Local energies for the spin-1/2 XXZ model on a graph of six sites and eight bonds

The bonds ⟨ij⟩ are 1–2, 1–3, 2–3, 2–4, 3–4, 4–5, 4–6, 5–6. H = Σ J [Δ SᵢᶻSⱼᶻ − SᵢˣSⱼˣ − SᵢʸSⱼʸ], in the sector whose total Sᶻ is N below its maximum. Enclose the lowest eigenvalue E₀ for
  (a) N = 3; J = 8 on 2–4, 3–4, 5–6 and 4 elsewhere; Δ = 1
  (b) N = 3; J = 16 on 2–4, 3–4, 4 on 4–5, 4–6 and 8 elsewhere; Δ = 0
  (c) N = 3; J = 8 on 1–2, 1–3, 16 on 2–3, 5–6 and 4 elsewhere; Δ = 1/2

Bounds are rounded outwards (lower ones down, upper ones up). Percentages come from the rounded numbers as printed.

(a) No off-diagonal element is positive, so by Perron–Frobenius some ground state is nonnegative and has every symmetry. Up to the site permutations (2 3) and (5 6), and flipping all spins, the amplitudes (with their weights) are ψ₁ on ↓↓↓↑↑↑ (2), ψ₂ on ↓↓↑↓↑↑ (4), ψ₃ on ↓↓↑↑↓↑ (8), ψ₄ on ↓↑↑↓↓↑ (4), ψ₅ on ↓↑↑↑↓↓ (2). The weight w counts the configurations that share an amplitude. H is symmetric for the squared norm Σ wψ², and ⟨H⟩ = Σ wψ(Hψ)/Σ wψ². On the amplitudes, H acts as
  (Hψ)₁ = 3ψ₁ − 8ψ₂
  (Hψ)₂ = −4ψ₁ − 3ψ₂ − 4ψ₃ − 2ψ₅
  (Hψ)₃ = −2ψ₂ − 9ψ₃ − 6ψ₄
  (Hψ)₄ = −12ψ₃ − 11ψ₄ − 2ψ₅
  (Hψ)₅ = −4ψ₂ − 4ψ₄ + 3ψ₅
The row sums are −5, −13, −17, −25, −5, so E₀ ≥ −25 (Gershgorin).

For any positive ψ, the lowest level is a weighted average of the entry-by-entry ratios Hψ/ψ, as the overlap of ψ with that nonnegative ground state shows. So the least ratio is a lower bound (Barta), while ⟨H⟩ is an upper bound. ψ = (1, 1, 2, 3, 1) gives Hψ = (−5, −17, −38, −59, −13), with ratios of about −5, −17, −19, −19.67, −13. The least gives E₀ ≥ −59/3 ≥ −19.6667, and ⟨H⟩ = (−10 − 68 − 608 − 708 − 26)/(2 + 4 + 32 + 36 + 2) = −355/19 ≤ −18.6842.

ψ = (2, 4, 11, 17, 4) gives Hψ = (−26, −72, −209, −327, −72), with ratios of about −13, −18, −19, −19.24, −18. The least gives E₀ ≥ −327/17 ≥ −19.2353, and ⟨H⟩ = (−104 − 1152 − 18392 − 22236 − 576)/(8 + 64 + 968 + 1156 + 32) ≤ −19.0574.

ψ = (6, 16, 49, 77, 17) gives Hψ = (−110, −302, −935, −1469, −321), with ratios of about −18.33, −18.875, −19.08, −19.08, −18.88. The least gives E₀ ≥ −935/49 ≥ −19.0817, and ⟨H⟩ = (−1320 − 19328 − 366520 − 452452 − 10914)/(72 + 1024 + 19208 + 23716 + 578) ≤ −19.0711.

Hence −19.0817 ≤ E₀ ≤ −19.0711, a gap of 0.088% of the trial energy's depth below the best unsymmetrized configuration (at −7). Numerically (uncertified) E₀ ≈ −19.0713, so the lower bound has 98% of the slack.

(b) Now
  (Hψ)₁ = −16ψ₂
  (Hψ)₂ = −8ψ₁ − 4ψ₂ − 4ψ₃ − 4ψ₅
  (Hψ)₃ = −2ψ₂ − 8ψ₃ − 12ψ₄
  (Hψ)₄ = −24ψ₃ − 4ψ₄ − 2ψ₅
  (Hψ)₅ = −8ψ₂ − 4ψ₄
The row sums are −16, −20, −22, −30, −12, so E₀ ≥ −30.

ψ = (2, 2, 4, 5, 2) gives Hψ = (−32, −48, −96, −120, −36), with ratios −16, −24, −24, −24, −18. The least gives E₀ ≥ −24, and ⟨H⟩ = (−128 − 384 − 3072 − 2400 − 144)/(8 + 16 + 128 + 100 + 8) = −1532/65 ≤ −23.5692.

ψ = (5, 7, 16, 20, 6) gives Hψ = (−112, −156, −382, −476, −136), with ratios of about −22.4, −22.29, −23.875, −23.8, −22.67. The least gives E₀ ≥ −191/8 = −23.875, and ⟨H⟩ = (−1120 − 4368 − 48896 − 38080 − 1632)/(50 + 196 + 2048 + 1600 + 72) ≤ −23.7256.

ψ = (18, 26, 68, 85, 24) gives Hψ = (−416, −616, −1616, −2020, −548), with ratios of about −23.11, −23.69, −23.76, −23.76, −22.83. The least gives E₀ ≥ −404/17 ≥ −23.7648, and ⟨H⟩ = (−14976 − 64064 − 879104 − 686800 − 26304)/(648 + 2704 + 36992 + 28900 + 1152) ≤ −23.7406.

Hence −23.7648 ≤ E₀ ≤ −23.7406, a gap of 0.10% of the trial energy's depth below the best unsymmetrized configuration (at 0). Numerically E₀ ≈ −23.7417, so the lower bound has 95% of the slack.

(c) Now
  (Hψ)₁ = 6ψ₁ − 4ψ₂
  (Hψ)₂ = −2ψ₁ − 9ψ₂ − 4ψ₃ − 4ψ₅
  (Hψ)₃ = −2ψ₂ − 20ψ₃ − 6ψ₄
  (Hψ)₄ = −12ψ₃ − 11ψ₄ − 2ψ₅
  (Hψ)₅ = −8ψ₂ − 4ψ₄ + 2ψ₅
The row sums are 2, −19, −28, −25, −10, so E₀ ≥ −28.

ψ = (1, 2, 6, 5, 2) gives Hψ = (−2, −52, −154, −131, −32), with ratios of about −2, −26, −25.67, −26.2, −16. The least gives E₀ ≥ −131/5 = −26.2, and ⟨H⟩ = (−4 − 416 − 7392 − 2620 − 128)/(2 + 16 + 288 + 100 + 8) = −1760/69 ≤ −25.5072.

ψ = (1, 4, 13, 11, 3) gives Hψ = (−10, −102, −334, −283, −70), with ratios of about −10, −25.5, −25.69, −25.73, −23.33. The least gives E₀ ≥ −283/11 ≥ −25.7273, and ⟨H⟩ = (−20 − 1632 − 34736 − 12452 − 420)/(2 + 64 + 1352 + 484 + 18) = −821/32 ≤ −25.6562.

ψ = (3, 16, 52, 44, 11) gives Hψ = (−46, −402, −1336, −1130, −282), with ratios of about −15.33, −25.125, −25.69, −25.68, −25.64. The least gives E₀ ≥ −334/13 ≥ −25.6924, and ⟨H⟩ = (−276 − 25728 − 555776 − 198880 − 6204)/(18 + 1024 + 21632 + 7744 + 242) ≤ −25.6641.

Hence −25.6924 ≤ E₀ ≤ −25.6641, a gap of 0.13% of the trial energy's depth below the best unsymmetrized configuration (at −4). Numerically E₀ ≈ −25.6671, so the lower bound has 89% of the slack.